Nucleation of superconductivity in a film in a stepped magnetic field

The linearized Ginzburg–Landau operator H = −∂²/∂x² + (−i∂/∂y − A(x))² + V(x) acts in the continuum strip, with ψ = 0 at x = 0 and ∂ψ/∂x = 0 at x = 2. The field B = A′ is 0 for 0 < x < 0.5, 2 for 0.5 < x < 1 and 0 for 1 < x < 2, and A(0) = 0. V is −0.5 for 1 < x < 2, and otherwise 0. Enclose E, the bottom of the spectrum.

Bounds are rounded outwards (lower ones down, upper ones up), and the least values of G and the parabolas' minima are rounded down. Gaps come from the printed numbers.

Here A = 0, 2x − 1 and 1 in turn. For ψ = e^(iky)f(x), the potential for f is (A − k)² + V, with lowest level E(k).

From above, take f = 5x − x² on 0 < x < 2.
x | ∫f² | ∫f′² | ∫Af² | ∫A²f²
0 to 0.5 | 107/120 | 61/6 | 0 | 0
0.5 to 1 | 617/120 | 37/6 | 2909/960 | 1829/840
1 to 2 | 811/30 | 13/3 | 811/30 | 811/30
The best k is ⟨A⟩ ≈ 0.90918, with energy 0.62500 + 0.88339 − 0.82661 − 0.40877 (the last from V), so E ≤ 0.274.

At k = 0.9, for any continuous F, expanding ∫(f′ + Ff)² ≥ 0 bounds E(k) by the least of G = F′ − F² + (A − 0.9)² + V.
x | F | G | least
0 to 0.25 | −2 + 3.2x | 0.01 + 12.8x − 10.24x² | 0.010
0.25 to 0.5 | −1.36 + 0.64x | −0.3996 + 1.7408x − 0.4096x² | 0.010
0.5 to 0.75 | −1.36 + 0.64x | 2.4004 − 5.8592x + 3.5904x² | 0.025
0.75 to 1 | −1.36 + 0.64x | 2.4004 − 5.8592x + 3.5904x² | 0.009
1 to 1.25 | −1.72 + x | −2.4484 + 3.44x − x² | −0.009
1.25 to 1.5 | −1.37 + 0.72x | −1.6469 + 1.9728x − 0.5184x² | 0.009
1.5 to 1.75 | −1.19 + 0.6x | −1.3061 + 1.428x − 0.36x² | 0.025
1.75 to 2 | −1.05 + 0.52x | −1.0725 + 1.092x − 0.2704x² | 0.010
The boundary term has the right sign, as F(2) = −0.01 ≤ 0, so E(0.9) ≥ −0.009, against an uncertified estimate of 0.248.

A ranges from 0 to 1, and beyond those k the potential only rises. In between, E(k) − k² is a minimum of functions linear in k, so it's concave and lies above its chords. Fine step potentials bound E(k) at each node:
k | E(k) ≥ | parabola below E back to the last node (rounded) | its minimum
0 | 1.091 | – | –
1 | 0.251 | k² − 1.8400k + 1.0910 | 0.244 at 0.92
The weakest stretch, 0 to 1, gives E ≥ 0.244.

Finite elements at k = 0.932 give E ≤ 0.247295. Adding nodes where the bound is weakest, with each E(k) bounded to five places:
nodes | weakest k | lower | gap/max abs(B) | seconds
2 | 0.92 | 0.2454 | 9.5e-4 | 0.05
4 | 0.93 | 0.247274 | 1.1e-5 | 0.08
With 4 nodes, the parabolas stay above the unrounded upper bound outside [0.8, 1], so any minimizing k lies there.

At k = 0.932, ⟨x⟩ ≈ 1.44, ⟨(A − k)²⟩ ≈ 0.0421 and E″ ≈ 2.0, and the regions hold 0.0174, 0.1314 and 0.8512 of the state (uncertified).